Model of an ion on its first red and second blue sidebands: second level of a sector

A doublet (σz = ±1, σ₊ = σ₋† = |↑⟩⟨↓|) couples to an untruncated oscillator a. In units of a's quantum,
H = a†a + 0.25σz + 1.5(aσ₊ + a†σ₋) + 0.3(a†²σ₊ + a²σ₋).
Enclose the second-lowest eigenvalue E among the states that H connects to |0,↑⟩ (no quanta).

Bounds are rounded outwards (lower ones down, upper ones up). Gaps come from the printed numbers.

a²σ₋ annihilates |0,↑⟩, and a†σ₋ and a†²σ₊ alternately generate |0,↑⟩, |1,↓⟩, |3,↑⟩, |4,↓⟩, |6,↑⟩, …. In this chain d(n) = ⟨n|H|n⟩ and β(n) = ⟨n−1|H|n⟩², counting sites from 0.
|3j,↑⟩: d(2j) = 3j + 0.25, β(2j) = 0.09(3j)(3j−1).
|3j+1,↓⟩: d(2j+1) = (3j+1) − 0.25 = 3j + 0.75, β(2j+1) = 2.25(3j+1).
Thus d = 0.25, 0.75, 3.25, 3.75, 6.25, 6.75, 9.25, 9.75, … and β = 0, 2.25, 0.54, 9, 2.7, 15.75, 6.48, 22.5, ….

For any weight q > 0, a link can lower the energy by at most qψ(n)² + (β/q)ψ(n−1)², by a completed square. So H ≥ diag R, with R(n) = d(n) − q(n) − β(n+1)/q(n+1) and q(0) = 0. For the tail, q(2j) = 0.625(3j) and q(2j+1) = 0.75(3j+1) give
R(2j) = 3j + 0.25 − 0.625(3j) − 3 = 1.125j − 2.75,
R(2j+1) = 3j + 0.75 − 0.75(3j+1) − 0.144(3j+2) = 0.318j − 0.288.
Beyond site 9, R(n) ≥ R(11) = 1.302 ≥ x = 0.108, so there the pivots of H − x, eliminated inwards by p(n) = d(n) − x − β(n+1)/p(n+1), are at least q(n). From q(10) = 9.375, rounding down:
p(9): 12.642 − 18.9/9.375 → 10.626
p(8): 12.142 − 29.25/10.626 → 9.389
p(7): 9.642 − 11.88/9.389 → 8.376
p(6): 9.142 − 22.5/8.376 → 6.455
p(5): 6.642 − 6.48/6.455 → 5.638
p(4): 6.142 − 15.75/5.638 → 3.348
p(3): 3.642 − 2.7/3.348 → 2.835
p(2): 3.142 − 9/2.835 → −0.033
p(1): 0.642 + 0.54/0.033 → 17.005
p(0): 0.142 − 2.25/17.005 → 0.009
With one negative pivot, Sylvester's law of inertia allows at most one level below x, so E ≥ 0.108.

Cutting the chain after site 9 can only raise each level (Ritz). At x = 0.111, rounding up:
p(9): 12.639 → 12.639
p(8): 12.139 − 29.25/12.639 → 9.825
p(7): 9.639 − 11.88/9.825 → 8.43
p(6): 9.139 − 22.5/8.43 → 6.47
p(5): 6.639 − 6.48/6.47 → 5.638
p(4): 6.139 − 15.75/5.638 → 3.346
p(3): 3.639 − 2.7/3.346 → 2.833
p(2): 3.139 − 9/2.833 → −0.037
p(1): 0.639 + 0.54/0.037 → 15.234
p(0): 0.139 − 2.25/15.234 → −0.008
Two are negative, so E < 0.111.

Likewise, with more digits and enough sites to converge, for levels 1 to 3:
level | uncoupled | lower | upper
1 | 0.25 | −1.1231 | −1.1230
2 | 0.75 | 0.1093 | 0.1094
3 | 3.25 | 1.7430 | 1.7431
Levels 1 and 2 stay at least 1.23 apart.

Levels 1 to 3 have the mean spacing D ≈ 1.43. Each row is a separate certificate, whose pivots keep more digits than the worked ones.
last site kept | lower (pivots) | upper (chain cut there) | gap/D | time
1 | −1.63 (tail) | 2.03 | 2.6 | 3 ms
3 | −0.50 (tail) | 0.47 | 0.68 | 4 ms
5 | 0.101 | 0.147 | 0.032 | 3 ms
7 | 0.1085 | 0.1118 | 0.0023 | 3 ms
10 | 0.109346 | 0.109369 | 1.6e-5 | 3 ms
13 | 0.109350584 | 0.109350663 | 5.5e-8 | 6 ms
(tail): set by the least R further out.

The uncertified eigenvector's largest weights are 40% on |4,↓⟩, 36% on |3,↑⟩ and 10% on |6,↑⟩, with ⟨a†a⟩ ≈ 3.66 and ⟨σz⟩ ≈ 0.102.